Raising a lower bound with T1 and T2 operators, a few at a time: 9 electrons in 6 orbitals of CH₂=CH···H···Cl with H1 1.31 Å from C2 and 1.51 Å from Cl

The reacting complex CH₂=CH···H···Cl, with H1 1.31 Å from C2 and 1.51 Å from Cl, in a straight line. It lies in the xy plane. We keep 9 electrons in 6 delocalized ROHF/6-31G* orbitals of the doublet, named by their main parts, and freeze the other 24. Filled in the mean field: 1 = s(Cl), 2 = σ(H1–C2) − p(Cl), 3 = p′(Cl), 4 = σ(H1–C2) + p(Cl). Half filled: 5 = pz(Cl). Empty: 6 = σ*(H1–C2).

Let a_p and b_p remove an up and a down electron from orbital p, and E_pq = a_p†a_q + b_p†b_q. Then H = Σ h_pq E_pq + ½ Σ (pq|rs) (E_pq E_rs − δ_qr E_ps) is defined by these rounded integrals, with h_pq = h_qp and (pq|rs) = (qp|rs) = (rs|pq). Any others are set to zero. That can drop small repulsion integrals. With that and the rounding, this H is only a model of the active space. Energies are in millihartree.
h11 = −4609, h22 = −3672, h33 = −3882, h44 = −3338, h55 = −3904, h66 = −2568, h12 = 29, h14 = 215, h16 = 134, h24 = 464, h26 = −193, h34 = −1, h36 = 2, h46 = −415
(11|11) = 571, (11|22) = 415, (11|33) = 525, (11|44) = 401, (11|55) = 530, (11|66) = 339, (22|22) = 455, (22|33) = 369, (22|44) = 421, (22|55) = 371, (22|66) = 479, (33|33) = 533, (33|44) = 360, (33|55) = 478, (33|66) = 294, (44|44) = 424, (44|55) = 362, (44|66) = 441, (55|55) = 541, (55|66) = 296, (66|66) = 620
(12|12) = 79, (13|13) = 111, (14|14) = 61, (15|15) = 112, (16|16) = 23, (23|23) = 18, (24|24) = 149, (25|25) = 18, (26|26) = 99, (34|34) = 17, (35|35) = 30, (36|36) = 6, (45|45) = 17, (46|46) = 91, (56|56) = 6
(11|12) = −20, (11|14) = −47, (11|16) = −37, (11|24) = −121, (11|26) = 18, (11|46) = 92, (22|12) = 32, (22|14) = −9, (22|16) = 12, (22|24) = 20, (22|26) = 54, (22|46) = 23, (33|12) = −36, (33|14) = −32, (33|16) = −35, (33|24) = −110, (33|26) = 8, (33|46) = 79, (44|12) = 20, (44|14) = −12, (44|16) = −7, (44|24) = 22, (44|46) = −7, (55|12) = −36, (55|14) = −33, (55|16) = −36, (55|24) = −111, (55|26) = 8, (55|46) = 79, (66|12) = 89, (66|14) = −21, (66|16) = 26, (66|24) = 125, (66|26) = 79, (66|46) = −32
(12|14) = −49, (12|16) = 2, (12|24) = 57, (12|26) = 40, (12|46) = −11, (13|23) = −21, (13|34) = −11, (13|36) = −17, (14|16) = 22, (14|24) = 5, (14|26) = −15, (14|46) = −14, (15|25) = −21, (15|45) = −11, (15|56) = −18, (16|24) = 18, (16|26) = 26, (23|34) = −12, (24|26) = 11, (24|46) = −80, (25|45) = −12, (26|46) = 54, (34|36) = 7, (45|56) = 8

E₀ is the lowest energy of this finite-basis H for 9 electrons with total spin 1/2. ⟨H⟩ is linear in the moments γ_pq = ⟨E_pq⟩ and Γ(pq|rs) = ⟨E_pq E_rs⟩ − δ_qr γ_ps, the spin-free one- and two-electron reduced density matrices (RDMs). As H is real, we can take the state to be real, with γ_pq = γ_qp and Γ(pq|rs) = Γ(rs|pq) = Γ(qp|sr). Minimizing ⟨H⟩ over all values of the moments that meet a chosen set of necessary conditions is a semidefinite program, and gives a lower bound (the variational 2-RDM method, or bootstrap).

Our operators are the excitations E_pq, the triplet excitations M_pq = √6 b_p†a_q, the singlet pairs S_pq = b_q a_p + b_p a_q, the triplet pairs T_pq = √6 a_q a_p, the hole pairs S† and T†, and c_p = √2 a_p and c†. The square roots only clear fractions. Averaging a state over all directions of its spin leaves γ and Γ unchanged, so we always do so, for trial states too. Then γ and Γ determine the averages of our operators' products, through ⟨a_p†a_q⟩ = γ_pq/2, ⟨a_p†b_r†b_s a_q⟩ = [2Γ(pq|rs) + Γ(ps|rq)]/6 and ⟨a_p†a_r†a_s a_q⟩ = [Γ(pq|rs) − Γ(ps|rq)]/6, and the same with a and b exchanged.

The N-representability conditions that we impose are:
- Sum rules, two for the number of electrons and one for the total spin: Σ γ_pp = 9, Σ_r Γ(pq|rr) = 8γ_pq and Σ Γ(pq|qp) = −24.
- The square O†O has ⟨O†O⟩ ≥ 0 for every real combination O of the operators in a chosen basis, so that their moment matrix ⟨A†B⟩ is positive semidefinite. It has a block for each type of operator, and the constant 1 counts as type E. Complete blocks give the P (S, T), Q (S†, T†) and G (E, M) conditions.

For a cubic operator O, the three-body terms cancel in the anticommutator {O†, O} = O†O + OO†, which we take as its square. So ⟨{O†, O}⟩ ≥ 0 is one more condition on the same moments (Erdahl). Cubic operators in the basis get blocks of their own, with entries ⟨{A†, B}⟩. The blocks Ec and Ma hold the products E_pq c_r (spin 1/2) and M_pq a_r (spin 3/2), and if complete they give the T2 condition. Sc and Ta hold S_pq c_r (spin 1/2) and T_pq a_r (spin 3/2), and give T1. Not all are independent, as S_pq c_r + S_qr c_p + S_rp c_q = 0.

This H is small enough to diagonalize, so we do that first. To make a trial state, we take the main kets of the exact lowest state, and optimize and round their amplitudes. This trial state, which we don't normalize, gives an upper bound. In its kets, pq creates the singlet pair a_p†b_q† + a_q†b_p†, pp creates a_p†b_p†, and a lone p creates a_p†.
ψ = 1000|11 22 33 55 4⟩ − 298|11 33 44 55 2⟩ − 97|11 22 33 55 6⟩ − 71|11 33 55 66 4⟩ − 67|11 33 46 55 2⟩ + 56|11 33 55 66 2⟩ − 28|22 33 44 55 1⟩ − 20|26 33 44 55 1⟩ − 18|11 22 44 55 3⟩ + 13|12 33 55 66 4⟩ + 11|16 22 33 55 4⟩ + 11|22 33 44 55 6⟩ + 9|11 33 44 55 6⟩ − 9|22 33 55 66 4⟩ + 8|11 22 33 44 6⟩ − 8|12 33 44 55 6⟩ − 8|22 33 46 55 1⟩ + 7|11 22 44 55 6⟩ + 5|11 24 33 55 6⟩ + 5|22 33 55 66 1⟩ − 4|11 22 33 66 4⟩ − 4|11 22 55 66 4⟩
Its energy is U ≈ −20576.128, and its correlation energy, counted from the determinant of its most occupied natural orbitals, is 25. The orbitals hold 2.00, 1.90, 2.00, 1.07, 2.00 and 0.03 electrons. By the gap we mean U minus the lower bound, and by a gain or loss a rise or fall of the lower bound. We also use E₀ to judge our progress and decide when to stop.

We start with every linear and quadratic operator in the basis. The bound is then −20577.733.

At each step we look for single operators or small groups that would rule out the current minimizer, and shortlist them, mainly by cheap estimates that use ψ. We try each candidate by solving again, and keep the one that raises the bound most per operator. Those that we show or work through are picked afterwards: the winner, and a sample that favours large gains and violations. Choices are made before rounding, and ties or very near ties are broken arbitrarily. Gains, losses and computed bounds follow from the rounded gaps, so a very small gain or loss shows as zero. Moments, matrix entries, weights and other diagnostics are each rounded from unrounded values, so they can disagree in the last digits, or show as zero when small. Numbers are computed in floating point unless they are called proved. Proved bounds are rounded outwards, and the windows between them come from the printed numbers, as do percentages. By the minimizer we mean the optimal moments, taken near their analytic centre if they aren't unique.

The dual solution is a certificate: it writes ⟨H⟩ as the bound plus nonnegative terms, such as weighted squares. A term's slack is its value in ψ, so the slacks add up to the gap and show where the bound, or ψ, falls short. In a tight certificate, an operator's square can therefore have a large weight only if the operator nearly annihilates ψ. A certificate's split into squares isn't unique, so squares that we quote in different places can come from different splits.

Step 1. The gap is 1.605. We try 12 candidates, and show 5.
Slack in each block or other part of the certificate, leaving out any that rounds to zero: E 0.61, M 0.47, S 0.18, S† 0.33, T† 0.02.
(a) The minimizer has Γ(66|66) = 0.023 (0.015 in ψ). For A = M64a6 and B = M44a6,
⟨{A†, A}⟩ = 3γ66 − Γ(44|66) − 2Γ(46|64) − 3Γ(66|66) = 0.014
⟨{A†, B}⟩ = 3γ46 − 3Γ(44|46) − 3Γ(46|66) = −0.266, ⟨{B†, B}⟩ = 3γ44 − 3Γ(44|44) − Γ(44|66) − 2Γ(46|64) = 2.70
So O = A + 0.1B has ⟨{O†, O}⟩ = −0.012, against 0.0030 in ψ.
Adding M44a6 and M64a6 gains 0.178, though neither helps alone.
(b) The minimizer has Γ(22|66) = 0.031 (0.034 in ψ) and γ66 = 0.0349 (0.0338 in ψ). For A = S22c6, B = S24c6 and C = S22c4,
⟨{A†, A}⟩ = 8 − 8γ22 − 4γ66 + 4Γ(22|22) + 4Γ(22|66) = 0.0291
⟨{A†, B}⟩ = −4γ24 + 4Γ(22|24) + 2Γ(24|66) = −0.015, ⟨{B†, B}⟩ = 4 − 2γ22 − 2γ44 − 2γ66 + 2Γ(22|44) + Γ(22|66) + 2Γ(24|42) + Γ(44|66) = 0.007
⟨{A†, C}⟩ = −4γ46 + 4Γ(22|46) = −0.352, ⟨{B†, C}⟩ = 2γ26 − 2Γ(22|26) + 2Γ(24|46) = 0.13, ⟨{C†, C}⟩ = 8 − 8γ22 − 4γ44 + 4Γ(22|22) + 4Γ(22|44) = 3.63
So O = A + 0.3B + 0.1C has ⟨{O†, O}⟩ = −0.0056, against 0.0049 in ψ.
Adding S22c4, S22c6 and S24c6 gains 0.087, though none of them helps alone.
(c) The minimizer has Γ(66|66) = 0.023 (0.015 in ψ). For A = M64a6 and B = M42a6,
⟨{A†, A}⟩ = 3γ66 − Γ(44|66) − 2Γ(46|64) − 3Γ(66|66) = 0.014
⟨{A†, B}⟩ = −3Γ(24|64) = 0.079, ⟨{B†, B}⟩ = 3γ44 − 2Γ(22|44) + Γ(22|66) − Γ(24|42) − Γ(26|62) − 2Γ(44|66) − Γ(46|64) = 0.27
So O = A − 0.3B has ⟨{O†, O}⟩ = −0.0091, against 0.0060 in ψ.
Adding M42a6 and M64a6 gains 0.112, though neither helps alone.
Gains from other candidates: M42a6, M61a6 and M64a6 → 0.161; S22c4 and S22c6 → 0.056.
We keep M44a6 and M64a6.

Step 2. The gap is 1.427. We try 30 candidates, and show 6.
(a) The minimizer has Γ(66|66) = 0.020 (0.015 in ψ). For A = M64a6, B = M61a6 and C = M44a6,
⟨{A†, A}⟩ = 3γ66 − Γ(44|66) − 2Γ(46|64) − 3Γ(66|66) = 0.0258
⟨{A†, B}⟩ = −Γ(14|66) − 2Γ(16|64) = 0.0115, ⟨{B†, B}⟩ = 3γ66 − Γ(11|66) − 2Γ(16|61) − 3Γ(66|66) = 0.041
⟨{A†, C}⟩ = 3γ46 − 3Γ(44|46) − 3Γ(46|66) = −0.264, ⟨{B†, C}⟩ = −2Γ(14|46) − Γ(16|44) = −0.023, ⟨{C†, C}⟩ = 3γ44 − 3Γ(44|44) − Γ(44|66) − 2Γ(46|64) = 2.71
So O = A − 0.2B + 0.1C has ⟨{O†, O}⟩ = −0.0019, against 0.0018 in ψ.
Adding M61a6 gains 0.052.
(b) The minimizer has Γ(46|64) = −0.002 (0.003 in ψ; coefficient 91 in ⟨H⟩, counting every term with this moment) and Γ(24|44) = 0.2638 (0.2664 in ψ; coefficient 44 in ⟨H⟩). For A = S46c2, B = S44c6, C = S66c4 and D = S22c4,
⟨{A†, A}⟩ = 4 − 2γ22 − 2γ44 − 2γ66 + Γ(22|44) + Γ(22|66) + 2Γ(44|66) + 2Γ(46|64) = 0.0268
⟨{A†, B}⟩ = 2γ24 − 2Γ(24|44) + 2Γ(26|64) = −0.0203, ⟨{B†, B}⟩ = 8 − 8γ44 − 4γ66 + 4Γ(44|44) + 4Γ(44|66) = 0.037
⟨{A†, C}⟩ = 2γ26 + 2Γ(24|46) − 2Γ(26|66) = 0.260, ⟨{B†, C}⟩ = 4γ46 − 4Γ(44|46) − 4Γ(46|66) = −0.352, ⟨{C†, C}⟩ = 8 − 4γ44 − 8γ66 + 4Γ(44|66) + 4Γ(66|66) = 3.61
⟨{A†, D}⟩ = 2γ26 − 2Γ(22|26) − 2Γ(24|46) − 2Γ(26|44) = −0.261, ⟨{B†, D}⟩ = −4Γ(24|26) = 0.08, ⟨{C†, D}⟩ = 4Γ(26|26) = −0.57, ⟨{D†, D}⟩ = 8 − 8γ22 − 4γ44 + 4Γ(22|22) + 4Γ(22|44) = 3.63
So O = A − 0.6B − 0.1C + 0.07D has ⟨{O†, O}⟩ = −0.011, against 0.0036 in ψ.
Adding S22c4, S44c6, S46c2 and S66c4 gains 0.399.
Gains from other candidates: M11a4 → 0.023; M14a6 → 0.010; M41a6 → 0.008; M62a4 and M62a6 → 0.013.
We keep S22c4, S44c6, S46c2 and S66c4. To see why S46c2 and S22c4 go together, note that S46c2|11 33 46 55 2⟩ = S22c4|11 22 33 55 4⟩ and S46c2|11 24 33 55 6⟩ = −0.5 S22c4|11 22 33 55 4⟩. In ψ, |11 33 46 55 2⟩, |11 24 33 55 6⟩ and |11 22 33 55 4⟩ have amplitudes −67, 5 and 1000, so they cancel in S46c2 + 0.07 S22c4. Its square averages to 0.017 in ψ, against 0.037 for S46c2 alone. The new certificate has S22c4 in the square of S46c2 − 0.42 S44c6 − 0.1 S66c4 + 0.07 S22c4, with weight 60, and its cross terms with S22c4 supply 14 of the coefficient 22 of Γ(24|26) in ⟨H⟩.

In tables, O combines the new operators, and perhaps some already in the basis, so that its square has a negative average at the minimizer.

Step 3. The gap is 1.028. We try 31 candidates, and show 7.
Terms with most slack, taking at most one from each block: the square of E46 + E26 − 0.7 E66 + 1.77 + … with weight 105 has 0.17; the square of S26† − 0.47 S44† + 0.42 S46† + 0.32 S22† + … with weight 70 has 0.14.
The minimizer has Γ(66|66) = 0.0177 (0.0155 in ψ) and Γ(44|66) = 0.024 (0.021 in ψ). For A = M64a6, B = M44a6 and C = M21a6,
⟨{A†, A}⟩ = 3γ66 − Γ(44|66) − 2Γ(46|64) − 3Γ(66|66) = 0.02593
⟨{A†, B}⟩ = 3γ46 − 3Γ(44|46) − 3Γ(46|66) = −0.26438, ⟨{B†, B}⟩ = 3γ44 − 3Γ(44|44) − Γ(44|66) − 2Γ(46|64) = 2.695
⟨{A†, C}⟩ = −Γ(12|64) − 2Γ(14|62) = 0.0025, ⟨{B†, C}⟩ = −Γ(12|44) − 2Γ(14|42) = 0.002, ⟨{C†, C}⟩ = 3γ22 − 2Γ(11|22) + Γ(11|66) − Γ(12|21) − Γ(16|61) − 2Γ(22|66) − Γ(26|62) = 0.052
So O = A + 0.1B − 0.05C has ⟨{O†, O}⟩ = −0.00014, against 0.0029 in ψ.
Adding M21a6 gains 0.005.
Other candidates:
add | O | ⟨{O†, O}⟩ | in ψ | gain
M14a6 | M64a6 + 0.1 M44a6 − 0.01 M14a6 | −0.00046 | 0.0027 | 0.019
M61a6 | M64a6 − 0.2 M61a6 + 0.1 M44a6 | −0.0024 | 0.0018 | 0.091
S16c2 | S46c2 + 0.3 S16c2 + 0.06 S22c4 − 0.06 S66c4 | −0.00070 | 0.0012 | 0.066
S24c6 | S46c2 − 0.8 S24c6 − 0.8 S44c6 − 0.17 S66c4 + 0.1 S22c4 | −0.0025 | 0.0032 | 0.032
S26c4 | S46c2 − 0.5 S44c6 + 0.4 S26c4 − 0.1 S66c4 + 0.06 S22c4 | −0.00074 | 0.0011 | 0.032
S66c2 | S46c2 − 0.9 S66c2 − 0.5 S44c6 − 0.37 S66c4 + 0.1 S22c4 | −0.0028 | 0.0026 | 0.016
We keep M61a6, which takes two electrons from s(Cl) and σ*(H1–C2) and puts one into σ*(H1–C2). The new certificate has M61a6 in the square of M64a6 − 0.19 M61a6 + 0.1 M44a6, with weight 48.

Step 4. The gap is 0.937. We try 31 candidates, and show 9.
(a) The minimizer has Γ(46|64) = 0.0002 (0.0030 in ψ; coefficient 91 in ⟨H⟩). For A = S46c2, B = S16c2, C = S22c4 and D = S66c4,
⟨{A†, A}⟩ = 4 − 2γ22 − 2γ44 − 2γ66 + Γ(22|44) + Γ(22|66) + 2Γ(44|66) + 2Γ(46|64) = 0.03523
⟨{A†, B}⟩ = −2γ14 + Γ(14|22) + 2Γ(14|66) + 2Γ(16|64) = −0.01258, ⟨{B†, B}⟩ = 4 − 2γ11 − 2γ22 − 2γ66 + Γ(11|22) + 2Γ(11|66) + 2Γ(16|61) + Γ(22|66) = 0.0351
⟨{A†, C}⟩ = 2γ26 − 2Γ(22|26) − 2Γ(24|46) − 2Γ(26|44) = −0.2641, ⟨{B†, C}⟩ = −2Γ(12|64) − 2Γ(14|62) = 0.004, ⟨{C†, C}⟩ = 8 − 8γ22 − 4γ44 + 4Γ(22|22) + 4Γ(22|44) = 3.62
⟨{A†, D}⟩ = 2γ26 + 2Γ(24|46) − 2Γ(26|66) = 0.2630, ⟨{B†, D}⟩ = 2Γ(16|24) = −0.056, ⟨{C†, D}⟩ = 4Γ(26|26) = −0.526, ⟨{D†, D}⟩ = 8 − 4γ44 − 8γ66 + 4Γ(44|66) + 4Γ(66|66) = 3.60
So O = A + 0.25B + 0.06C − 0.06D has ⟨{O†, O}⟩ = −0.00054, against 0.0010 in ψ.
Adding S16c2 gains 0.054.
(b) The minimizer has γ66 = 0.0346 (0.0338 in ψ) and Γ(24|66) = −0.0149 (−0.0138 in ψ; coefficient 250 in ⟨H⟩). For A = S66c2, B = S66c4 and C = S22c4,
⟨{A†, A}⟩ = 8 − 4γ22 − 8γ66 + 4Γ(22|66) + 4Γ(66|66) = 0.32458
⟨{A†, B}⟩ = −4γ24 + 4Γ(24|66) = −1.07402, ⟨{B†, B}⟩ = 8 − 4γ44 − 8γ66 + 4Γ(44|66) + 4Γ(66|66) = 3.6033
⟨{A†, C}⟩ = −4Γ(26|46) = 0.2860, ⟨{B†, C}⟩ = 4Γ(26|26) = −0.526, ⟨{C†, C}⟩ = 8 − 8γ22 − 4γ44 + 4Γ(22|22) + 4Γ(22|44) = 3.62
So O = A + 0.29B − 0.036C has ⟨{O†, O}⟩ = −0.00023, against 0.0022 in ψ.
Adding S66c2 gains 0.026.
Gains from other candidates: M12a4, M61a2 and M61a4 → 0.017; M14a6 → 0.012; S11c2 → 0.023; S22c6 and S66c2 → 0.059; S24c6 and S66c2 → 0.075; S55c2 → 0.018; S55c4 → 0.008.
We keep S16c2, which takes three electrons from s(Cl), σ(H1–C2) − p(Cl) and σ*(H1–C2). Since S16c2 takes an electron from the nearly empty σ*(H1–C2), and its adjoint puts an electron into the nearly full s(Cl), both nearly annihilate ψ, and its square averages to only 0.035 there. The new certificate has S16c2 in the square of S46c2 − 0.33 S44c6 + 0.14 S16c2 − 0.09 S66c4 + …, with weight 69.

Step 5. The gap is 0.883. We try 31 candidates, and show 4.
Gains from some candidates: S22c6, S24c6 and S66c2 → 0.104; S22c6 and S66c2 → 0.073; S24c6 and S66c2 → 0.079; S26c4 → 0.030.
A larger group can help where its members can't. So when progress is slow, we may also add many of a block's operators at once, and repeatedly drop those that the certificate needs least. Of the groups along the way that are small enough for one step (never over 14) and keep over 15% of the gain that the pruning starts with, we take the one that gains most per operator. Blocks that are hardly violated or lack fewer than four operators are left out. A dash means that the operators added gain too little to be worth pruning, or that pruning left no such group. In blocks Ec, Ma and Sc the pruning starts from only 64 of the missing operators.
block | lowest eigenvalue if complete | missing operators | gain from all | group left by pruning | its gain | per operator
Ec | −0.0060 | 216 | 0.818 | – | – | –
Ma | −0.0043 | 87 | 0.391 | M22a4, M24a6, M42a6, M62a4, M62a6 | 0.116 | 0.023
Sc | −0.0066 | 85 | 0.450 | S22c6, S44c2, S66c2 | 0.106 | 0.035
We keep S24c6 and S66c2.

Step 6. The gap is 0.804. We try 30 candidates, and show 10.
Slack by part: E 0.23, M 0.12, S 0.03, S† 0.15, T† 0.08, Ma 0.10, Sc 0.09.
add | O | ⟨{O†, O}⟩ | in ψ | gain
M14a6 | M64a6 − 0.17 M61a6 + 0.1 M44a6 − 0.01 M14a6 | −0.00021 | 0.0015 | 0.014
M54a5, M61a2 | M64a6 − 0.3 M54a5 − 0.15 M61a6 + 0.1 M44a6 − 0.01 M61a2 | −0.00050 | 0.0017 | 0.021
M61a2 | M64a6 − 0.15 M61a6 + 0.1 M44a6 − 0.007 M61a2 | −0.00018 | 0.0016 | 0.013
S11c2, S22c6, S44c2 | S66c2 − 0.3 S22c6 + 0.29 S66c4 + 0.2 S44c2 + 0.01 S11c2 | −0.0024 | 0.0016 | 0.096
S22c6, S44c2 | S66c2 − 0.4 S22c6 + 0.29 S66c4 + 0.25 S44c2 | −0.0019 | 0.0022 | 0.061
S33c2 | S46c2 + 0.27 S66c2 − 0.2 S44c6 + 0.18 S16c2 + 0.06 S22c4 + 0.008 S33c2 | −0.00038 | 0.0010 | 0.020
S44c2 | S66c2 + 0.29 S66c4 + 0.27 S44c2 + 0.1 S16c2 + 0.04 S22c4 | −0.00090 | 0.0024 | 0.026
S55c2 | S46c2 + 0.27 S66c2 + 0.2 S16c2 − 0.2 S44c6 + 0.06 S22c4 + 0.01 S55c2 | −0.00053 | 0.0011 | 0.027
S55c4 | S46c2 + 0.27 S66c2 − 0.2 S44c6 + 0.18 S16c2 + 0.055 S22c4 + 0.005 S55c4 | −0.000079 | 0.0011 | 0.006
S66c1 | S66c2 + 0.3 S66c4 + 0.15 S66c1 − 0.04 S22c4 | −0.00035 | 0.00087 | 0.022
We keep S11c2, S22c6 and S44c2.

Step 7. The gap is 0.708. We try 31 candidates, and show 6.
Terms with most slack: the square of E16 − 0.87 E46 − 0.69 E26 − 1.55 + … with weight 88 has 0.11; the square of M64a6 − 0.17 M61a6 + 0.1 M44a6 with weight 57 has 0.10; the square of M26 + 0.31 M16 + 0.27 M14 + 0.25 M46 + … with weight 116 has 0.09.
add | O | ⟨{O†, O}⟩ | in ψ | gain
M13a6 | M64a6 − 0.17 M61a6 + 0.1 M13a6 + 0.096 M44a6 | −0.000088 | 0.0016 | 0.005
M14a6 | M64a6 − 0.16 M61a6 + 0.1 M44a6 − 0.01 M14a6 | −0.00020 | 0.0015 | 0.013
M34a6 | M64a6 − 0.17 M61a6 + 0.096 M44a6 + 0.006 M34a6 | −0.00010 | 0.0018 | 0.004
S22c1 | S66c2 + 0.29 S66c4 + 0.13 S44c2 − 0.016 S22c1 + 0.01 S11c2 | −0.00032 | 0.00059 | 0.012
S44c1, S46c1, S66c1 | S66c2 + 0.3 S66c4 + 0.25 S66c1 + 0.12 S44c2 − 0.1 S46c1 + 0.07 S44c1 | −0.00020 | 0.00089 | 0.080
S55c2 | S46c2 + 0.21 S66c2 + 0.2 S16c2 + 0.06 S22c4 + 0.009 S55c2 + 0.007 S11c2 | −0.00017 | 0.00080 | 0.037
We keep S55c2, which takes three electrons from σ(H1–C2) − p(Cl) and pz(Cl).

Step 8. The gap is 0.671. We try 31 candidates, and show 6.
add | O | ⟨{O†, O}⟩ | in ψ | gain
M14a6 | M64a6 − 0.16 M61a6 + 0.096 M44a6 − 0.01 M14a6 | −0.00024 | 0.0014 | 0.013
M42a4, M42a6 | M64a6 + 0.23 M42a6 + 0.164 M44a6 − 0.16 M61a6 + 0.02 M42a4 | −0.00010 | 0.0019 | 0.003
M54a5 | M64a6 − 0.3 M54a5 − 0.16 M61a6 + 0.096 M44a6 | −0.00025 | 0.0017 | 0.007
M61a2 | M64a6 − 0.15 M61a6 + 0.096 M44a6 − 0.006 M61a2 | −0.00017 | 0.0015 | 0.010
S14c6 | (no short one found with round coefficients and a sizeable violation) | – | – | 0.037
S22c1 | S66c2 + 0.29 S66c4 + 0.13 S44c2 − 0.016 S22c1 + 0.01 S11c2 + 0.006 S55c2 | −0.00037 | 0.00052 | 0.013
We keep S14c6, which takes three electrons from s(Cl), σ(H1–C2) + p(Cl) and σ*(H1–C2). Since S14c6 takes an electron from the nearly empty σ*(H1–C2), and its adjoint puts an electron into the nearly full s(Cl), both nearly annihilate ψ, and its square averages to only 0.019 there. The new certificate has S14c6 in the square of S46c2 − 0.48 S44c6 − 0.41 S24c6 − 0.18 S14c6 + …, with weight 52, and its cross terms with S14c6 supply 34 of the coefficient 40 of Γ(12|44) in ⟨H⟩.

Step 9. The gap is 0.634. We try 30 candidates, and show 6.
add | O | ⟨{O†, O}⟩ | in ψ | gain
M13a6 | M64a6 − 0.16 M61a6 + 0.1 M13a6 + 0.096 M44a6 | −0.000085 | 0.0016 | 0.004
M14a6, M61a2 | M64a6 − 0.14 M61a6 + 0.1 M44a6 − 0.01 M14a6 − 0.006 M61a2 | −0.00038 | 0.0013 | 0.024
M32a6 | M64a6 − 0.17 M61a6 + 0.096 M44a6 − 0.02 M32a6 | −0.000083 | 0.0018 | 0.003
M62a4 | M64a6 − 0.17 M61a6 + 0.095 M44a6 − 0.005 M62a4 | −0.000078 | 0.0016 | 0.004
S33c2 | (no short one found with round coefficients and a sizeable violation) | – | – | 0.035
S44c1, S66c1 | S66c2 + 0.296 S66c4 + 0.22 S66c1 + 0.12 S44c2 + 0.04 S44c1 + 0.008 S11c2 | −0.00010 | 0.00054 | 0.046
We keep S33c2, which takes three electrons from σ(H1–C2) − p(Cl) and p′(Cl).

Steps 10 and 11, showing only what we keep:
step | gap | add | O | ⟨{O†, O}⟩ | in ψ | gain
10 | 0.599 | S26c1, S44c1, S66c1 | (no short one found with round coefficients and a sizeable violation) | – | – | 0.082
11 | 0.517 | S22c1 | (no short one found with round coefficients and a sizeable violation) | – | – | 0.021

Step 12. The gap is 0.496. We try 44 candidates, and show 7.
Slack by part: E 0.12, M 0.10, S† 0.06, T† 0.05, Ma 0.10, Sc 0.07.
Terms with most slack: the square of M64a6 − 0.15 M61a6 + 0.1 M44a6 with weight 59 has 0.10; the square of M26 + 0.34 M16 + 0.22 M46 + 0.18 M14 + … with weight 101 has 0.07; the square of E46 − 0.99 E66 − 0.89 E16 + 2.39 + … with weight 44 has 0.07.
Gains from some candidates: M11a4, M21a4 and M54a5 → 0.021; M14a6 → 0.012; M54a5 → 0.009; M61a2 → 0.012; S11c6, S46c1 and S55c6 → 0.015; S16c4 → 0.009; S46c1 → 0.009.
We again add many operators at once and prune them. In blocks Ec, Ma and Sc the pruning starts from only 64 of the missing operators.
block | lowest eigenvalue if complete | missing operators | gain from all | group left by pruning | its gain | per operator
Ec | −0.0020 | 216 | 0.431 | – | – | –
Ma | −0.0024 | 87 | 0.260 | M12a4, M21a6, M22a4, M24a6, M41a4, M41a6, M42a6, M61a2, M61a4, M62a4, M62a6 | 0.159 | 0.014
Sc | −0.0012 | 73 | 0.063 | S46c1, S66c3 | 0.014 | 0.0070
We keep M12a4, M21a6, M22a4, M24a6, M41a4, M41a6, M42a6, M61a2, M61a4, M62a4 and M62a6.

At step 11 we also tried adding many operators at once and pruning them, but got no better small group. With 31 operators added, the bound is −20576.465 and the gap is 0.337. We stop here to keep the program small.

Gains from completing one block: Ec → 0.272; Ma → 0.101; Sc → 0.054; Ta → 0.000.
Completing every cubic block would leave a gap of 0.062.

To see which of the first 11 choices still matter, we take each out of the final basis in turn:
operators | gain when added | loss if removed now
M44a6, M64a6 | 0.178 | 0.396
S22c4, S44c6, S46c2, S66c4 | 0.399 | 0.804
M61a6 | 0.091 | 0.009
S16c2 | 0.054 | 0.065
S24c6, S66c2 | 0.079 | 0.150
S11c2, S22c6, S44c2 | 0.096 | 0.124
S55c2 | 0.037 | 0.048
S14c6 | 0.037 | 0.037
S33c2 | 0.035 | 0.040
S26c1, S44c1, S66c1 | 0.082 | 0.096
S22c1 | 0.021 | 0.067

The sum-of-squares certificate for the conditions that we chose, rounded to rational numbers and verified in exact arithmetic, proves E₀ ≥ −20576.466. These are some of its main squares:
weight | operator | slack
319 | E26 + 0.39 E46 + 0.16 E16 + 0.14 E24 + … | 0.039
302 | S16† + 0.43 S24† + 0.2 S44† + 0.19 S14† + … | 0.011
102 | S24† − 0.65 S44† − 0.32 S22† − 0.28 S26† + … | 0.002
87 | S46c2 − 0.47 S66c1 − 0.44 S44c6 − 0.27 S24c6 + … | 0.048
52 | M21a6 + 0.95 M64a6 + 0.79 M42a6 + 0.43 M41a6 + … | 0.089
41 | S66c2 + 0.3 S66c4 − 0.26 S66c1 + 0.24 S26c1 + … | 0.021

With the trial state, we have proved −20576.466 ≤ E₀ ≤ −20576.128, a window of 0.338, or 1.4% of ψ's correlation energy. Our earlier diagonalization gave E₀ ≈ −20576.157, so the lower bound is off by 0.309 and the upper by 0.029.